Blume–Capel model on the bcc lattice, with J₁, J₂, J₃, J₄ and D

The infinite bcc lattice consists of the integer points (x, y, z) with all three coordinates even or all odd, with metric R² = x² + y² + z². Each site has a spin S = 0 or ±1, and H = Σ J SᵢSⱼ + Σ D Sᵢ², counting each pair once, with couplings labelled by symmetry class.

class | R² | example | pairs per site
1 | 3 | (0,0,0) to (1,1,1) | 4
2 | 4 | (0,0,0) to (2,0,0) | 3
3 | 8 | (0,0,0) to (2,2,0) | 6
4 | 11 | (0,0,0) to (3,1,1) | 12

Bound the ground-state energy per site, E₀, for (J₁, J₂, J₃, J₄, D) = (−10, 3, 4, −3, 4), (8, −2, 5, −1, −1), (−3, 1, −2, 1, −3) and (3, 2, 3, −3, 11).

With spatial averages Q = ⟨S²⟩ and C = ⟨SᵢSⱼ⟩, the energy per site is E = 4J₁C₁ + 3J₂C₂ + 6J₃C₃ + 12J₄C₄ + DQ. An inequality that holds in every state of a small cluster can be averaged over all the cluster's symmetry images. That makes it a linear constraint on these moments in any configuration, periodic or not. Below, a, b, c, … are the values on a cluster's sites, in order, and brackets give the classes of their pairs. Each step adds a constraint that the last optimum violates, and minimizes E again. The steps were picked from a wider search, with the final certificate known.

For (−10, 3, 4, −3, 4), E = 4Q − 40C₁ + 9C₂ + 24C₃ − 36C₄. Term by term, E ≥ −109 at the moments (Q, C₁, C₂, C₃, C₄) = (0, 1, −1, −1, 1).
On the pair a (0,0,0), b (1,1,1) [in class 1], the integer N = b−a has ⟨N⟩ = 0 and ⟨N²⟩ = 2Q − 2C₁, so N(N−1) ≥ 0 gives L₁ = Q − C₁ ≥ 0. It was −1 at the last optimum; now linear programming gives E ≥ −105 at (1, 1, −1, −1, 1).
On the triangle a (0,0,0), b (2,2,0), c (1,1,1) [ac, bc in class 1; ab in 3], (2c−a−b)(2c−a−b−1) ≥ 0 gives L₂ = 3Q − 4C₁ + C₃ ≥ 0. It was −2; now E ≥ −85 at (1, 1/2, −1, −1, 1).
On (0,0,0), (3,1,1), (1,3,1) [bc in 3; ab, ac in 4], (b+c−2a)(b+c−2a−1) ≥ 0 gives L₃ = 3Q + C₃ − 4C₄ ≥ 0. It was −2; now E ≥ −67 at (1, 1/2, −1, −1, 1/2).
On the sites of L₂, ab − ac − bc ≥ −1 in all 3³ states, so L₄ = 1 − 2C₁ + C₃ ≥ 0. It was −1; now E ≥ −57 at (1, 1, −1, 1, 1).
On (0,0,0), (2,0,0), (1,1,1) [ac, bc in 1; ab in 2], (2c−a−b)(2c−a−b−1) ≥ 0 gives L₅ = 3Q − 4C₁ + C₂ ≥ 0. It was −2; now E ≥ −52 at (1, 1/2, −1, 0, 3/4).
On the sites of L₃, −ab − ac + bc ≥ −1 in all 3³ states, so L₆ = 1 + C₃ − 2C₄ ≥ 0. It was −1/2; now E ≥ −43 at (1, 1/2, −1, 0, 1/2).
On the sites of L₅, ab − ac − bc ≥ −1 in all 3³ states, so L₇ = 1 − 2C₁ + C₂ ≥ 0. It was −1; now E ≥ −39 at (1, 1, 1, 1, 1).
The certificate is E + 39 = 4L₁ + 9L₄ + 15L₆ + 9L₇ + 6(1 − C₄), in which no term is negative. From above, a search of periodic cells suggests S = −1 everywhere. Per cell SᵢSⱼ sums to 4 over 4, 3 over 3, 6 over 6 and 12 over 12 pairs, which matches the optimum, so E₀ = −39.
Relative to the ordering energy (a uniformly random configuration’s energy minus this one’s), 8/3 + 39 = 125/3, the gap went 168%, 158%, 110%, 67%, 43%, 31%, 9.6%, 0, and dropping one constraint reopens it to 2.4% (L₄), 19% (L₆) or 9.6% (L₇). Dropping just L₁ costs nothing. For general couplings the multipliers are D on L₁, (−4J₁ − 6J₂ − D)/2 on L₄, (4J₁ + 6J₂ + 12J₃ + D)/2 on L₆, 3J₂ on L₇ and −4J₁ − 6J₂ − 12J₃ − 12J₄ − D on (1 − C₄). Varying J₂ alone, the proof holds for 0 ≤ J₂ ≤ 4.

For (8, −2, 5, −1, −1), E = −Q + 32C₁ − 6C₂ + 30C₃ − 12C₄. With L₁ to L₇, E ≥ −69 at (1, −1, 1, −1, 0).
On (0,0,0), (2,0,0), (0,2,0) [ab, ac in 2; bc in 3], (2a−b−c)(2a−b−c−1) ≥ 0 gives L₈ = 3Q − 4C₂ + C₃ ≥ 0. It was −2; now E ≥ −66 at (1, −1, 1/2, −1, 0).
On the centred tetrahedron a (0,0,0), b (2,2,0), c (1,1,1), d (2,0,2), e (0,2,2), add these lines, whose means follow the arrows:
  2c² + a² + b² + d² + e² → 6Q
  3(ac + bc + cd + ce) → 12C₁
  2(ab + ad + ae + bd + be + de) → 12C₃
Over 3⁵ states the least sum is 0, so L₉ = Q + 2C₁ + 2C₃ ≥ 0. It was −3; now E ≥ −129/4 at (1, −1, 7/8, 1/2, 3/4).
On a (0,0,−2), b (0,−2,0), c (−2,0,0), d (0,0,0), e (1,1,1), add:
  de → C₁
  −(ad + bd + cd) → −3C₂
  ab + ac + bc → 3C₃
  −(ae + be + ce) → −3C₄
Over 3⁵ states the least sum is −2, so L₁₀ = 2 + C₁ − 3C₂ + 3C₃ − 3C₄ ≥ 0. It was −19/8; now E ≥ −55/2 at (1, −1, 1/12, 1/2, 3/4).
On a (1,1,−1), b (0,0,0), c (2,0,0), d (0,2,0), e (1,1,1), add:
  ab + ac + ad + be + ce + de → 6C₁
  ae + bc + bd → 3C₂
  cd → C₃
Over 3⁵ states the least sum is −2, so L₁₁ = 2 + 6C₁ + 3C₂ + C₃ ≥ 0. It was −13/4; now E ≥ −21 at (1, −27/34, 14/17, 5/17, −13/102).
The certificate is E + 21 = 8L₉ + 4L₁₀ + 2L₁₁ + 9(1 − Q). Take S = −1 where 3x − z ≡ 0, 2 mod 8; otherwise S = +1 (4-site cell). Per cell SᵢSⱼ sums to −8 over 16, 4 over 12, 0 over 24 and 8 over 48 pairs, and the moments are (1, −1/2, 1/3, 0, 1/6), so E₀ = −21.
Relative to the ordering energy, −2/3 + 21 = 61/3, the gap went 236%, 221%, 55%, 32%, 0, and dropping one constraint reopens it to 72% (L₉), 46% (L₁₀) or 32% (L₁₁). The simpler choice of S = −1 where x − z ≡ 0 mod 4; otherwise S = +1 (2-site cell) has moments (1, 0, −1/3, −1/3, 0), so the certificate's nonzero terms are L₉ = 1/3, L₁₀ = 2 and L₁₁ = 2/3, and it lies 8·(1/3) + 4·2 + 2·(2/3) = 12 above the lower bound.

For (−3, 1, −2, 1, −3), E = −3Q − 12C₁ + 3C₂ − 12C₃ + 12C₄. With L₁ to L₁₁, E ≥ −36 at (1, 1, 1, 1, −1).
On (−2,0,0), (0,2,0), (1,1,1) [bc in 1; ab in 3; ac in 4], (2b−a−c)(2b−a−c−1) ≥ 0 gives L₁₂ = 3Q − 2C₁ − 2C₃ + C₄ ≥ 0. It was −2; now E ≥ −30 at (1, 0, −1, 1, −1).
On the sites of L₁₂, −ab + ac − bc ≥ −1 in all 3³ states, so L₁₃ = 1 − C₁ − C₃ + C₄ ≥ 0. It was −1; now E ≥ −18 at (1, 0, −1, 1, 0).
The certificate is E + 18 = 12L₁₃ + 3(1 − Q) + 3(1 + C₂). Take S = −1 where x + y + z ≡ 0, 1 mod 4; otherwise S = +1 (4-site cell). Per cell SᵢSⱼ sums to 0 over 16, −12 over 12, 24 over 24 and 0 over 48 pairs, which matches the optimum, so E₀ = −18.
Relative to the ordering energy, −2 + 18 = 16, the gap went 113%, 75%, 0, and dropping one constraint reopens it to 75% (L₁₃). For general couplings the multipliers are −2J₁ − 6J₄ on L₇, 12J₄ on L₁₃, −D on (1 − Q), 2J₁ + 3J₂ + 6J₄ on (1 + C₂) and −6J₃ − 12J₄ on (1 − C₃). Varying D alone, the proof holds for D ≤ 0.

For (3, 2, 3, −3, 11), E = 11Q + 12C₁ + 6C₂ + 18C₃ − 36C₄. With L₁ to L₁₃, E ≥ −199/13 at (7/13, 3/26, −10/13, −5/13, 4/13).
On a (0,0,0), b (2,0,0), c (0,2,0), d (2,2,0), e (1,1,1), f (1,1,3), add:
  2f² → 2Q
  ae + be + ce + de → 4C₁
  ab + ac + bd + cd − 2ef → 2C₂
  ad + bc → 2C₃
  −2(af + bf + cf + df) → −8C₄
Over 3⁶ states the least sum is −2, so L₁₄ = 1 + Q + 2C₁ + C₂ + C₃ − 4C₄ ≥ 0. It was −8/13; now E ≥ −25/2 at (1/2, 1/4, −1/2, −1/2, 1/4).
On a (0,0,0), b (2,0,0), c (0,2,0), d (1,1,1), e (3,1,1), f (1,3,1), g (0,0,2), k (1,1,3), add:
  2a² + b² + c² + d² + e² + f² + g² + k² → 9Q
  3ad + 2(bd + cd + dg) − 2(be + cf + gk) → 3C₁
  3(ab + ac + ag) − 2(de + df + dk) → 3C₂
  2(bc + bg + cg + ef + ek + fk) → 12C₃
  −2(bf + bk + ce + ck + eg + fg) − 3(ae + af + ak) → −21C₄
Over 3⁸ states the least sum is 0, so L₁₅ = 3Q + C₁ + C₂ + 4C₃ − 7C₄ ≥ 0. It was −5/2; now E ≥ −45/7 at (1, −5/14, 2/21, −1/7, 13/42).
On a (1,1,−1), b (0,0,0), c (2,0,0), d (0,2,0), e (2,2,0), f (1,−1,1), g (−1,1,1), k (1,1,1), l (0,0,2), add:
  4k² + 2(a² + b² + c² + d²) → 12Q
  6(bk + ck + dk) + 4(ab + ac + ad) + 3(bf + bg + ek + kl) + 2(ae + cf + dg + fl + gl) → 52C₁
  6ak + 4(bc + bd) + 3(bl + fk + gk) + 2(ce + de) → 27C₂
  4cd + 2(af + ag + cl + dl + fg) + be → 15C₃
  2(al + cg + df) → 6C₄
Over 3⁹ states the least sum is −4, so L₁₆ = 4 + 12Q + 52C₁ + 27C₂ + 15C₃ + 6C₄ ≥ 0. It was −2/7; now E ≥ −77/12 at (1, −17/48, 7/72, −5/36, 5/16).
On a cluster of 8 sites, optimized weights (not listed), checked on all 3⁸ states, give L₁₇ = 1 + 10Q + 6C₁ − 2C₂ + 13C₃ − 24C₄ ≥ 0. It was −5/8; now E ≥ −131/21 at (1, −13/42, 1/1071, −130/1071, 75/238).
On the sites of L₁₅, add:
  2a² → 2Q
  2ad + bd + cd + dg − (be + cf + gk) → 2C₁
  2(ab + ac + ag) − (de + df + dk) → 3C₂
  bc + bg + cg + ef + ek + fk → 6C₃
  −(bf + bk + ce + ck + eg + fg) − 2(ae + af + ak) → −12C₄
Over 3⁸ states the least sum is −3, so L₁₈ = 3 + 2Q + 2C₁ + 3C₂ + 6C₃ − 12C₄ ≥ 0. It was −15/119; now E ≥ −2281/375 at (119/125, −23/75, 1/1125, −103/1125, 39/125).
The certificate is E + 2281/375 = (3071/1875)L₁₄ + (574/1875)L₁₅ + (33/625)L₁₆ + (334/625)L₁₇ + (2312/1875)L₁₈. Take S = 0 at (3,−1,−1), (3,1,−1), (−1,3,−1), (1,3,−1), (3,3,−1), (0,0,0), (3,3,1), (0,0,2), (2,0,2), (4,0,2), (0,2,2), (0,4,2), (3,3,3), (0,0,4); S = −1 at (−1,−1,−1), (−1,1,−1), (2,0,0), (0,2,0), (2,2,0), (4,2,0), (−1,−1,1), (1,−1,1), (3,−1,1), (1,3,1), (4,2,2), (4,4,2), (−1,1,3), (1,1,3), (3,1,3), (1,3,3), (2,0,4), (0,4,4), (2,4,4), (4,4,4); otherwise S = +1, with periods (6,0,0), (0,6,0), (0,0,6) (54-site cell). Per cell SᵢSⱼ sums to −40 over 216, 0 over 162, −60 over 324 and 120 over 648 pairs, and the moments are (20/27, −5/27, 0, −5/27, 5/27), so −2281/375 ≤ E₀ ≤ −110/27. The gap, (3071/1875)·(4/9) + (33/625)·(43/27) + (334/625)·(4/9) + (2312/1875)·(7/9) = 6779/3375, comes from L₁₄ = 4/9, L₁₆ = 43/27, L₁₇ = 4/9 and L₁₈ = 7/9. The search did not close it.
Relative to the ordering energy, 22/3 + 110/27 = 308/27, the gap went 98%, 74%, 21%, 21%, 19%, 18%, and dropping one constraint widens it to 34% (L₁₄), 20% (L₁₅), 21% (L₁₇) or 19% (L₁₈). Dropping another loses only 0.33% (L₁₆) of that energy. The simpler choice of S = 0 where 2x − y + 2z ≡ 0 mod 7; S = −1 for 2, 4, 6; otherwise S = +1 (7-site cell) has moments (6/7, −2/7, 1/21, −1/14, 1/4), so the certificate's nonzero terms are L₁₄ = 11/42, L₁₅ = 25/84, L₁₆ = 8/7, L₁₇ = 5/6 and L₁₈ = 6/7, and it lies (3071/1875)·(11/42) + (574/1875)·(25/84) + (33/625)·(8/7) + (334/625)·(5/6) + (2312/1875)·(6/7) = 781/375 above the lower bound.

The searches whose results were kept took 2 s.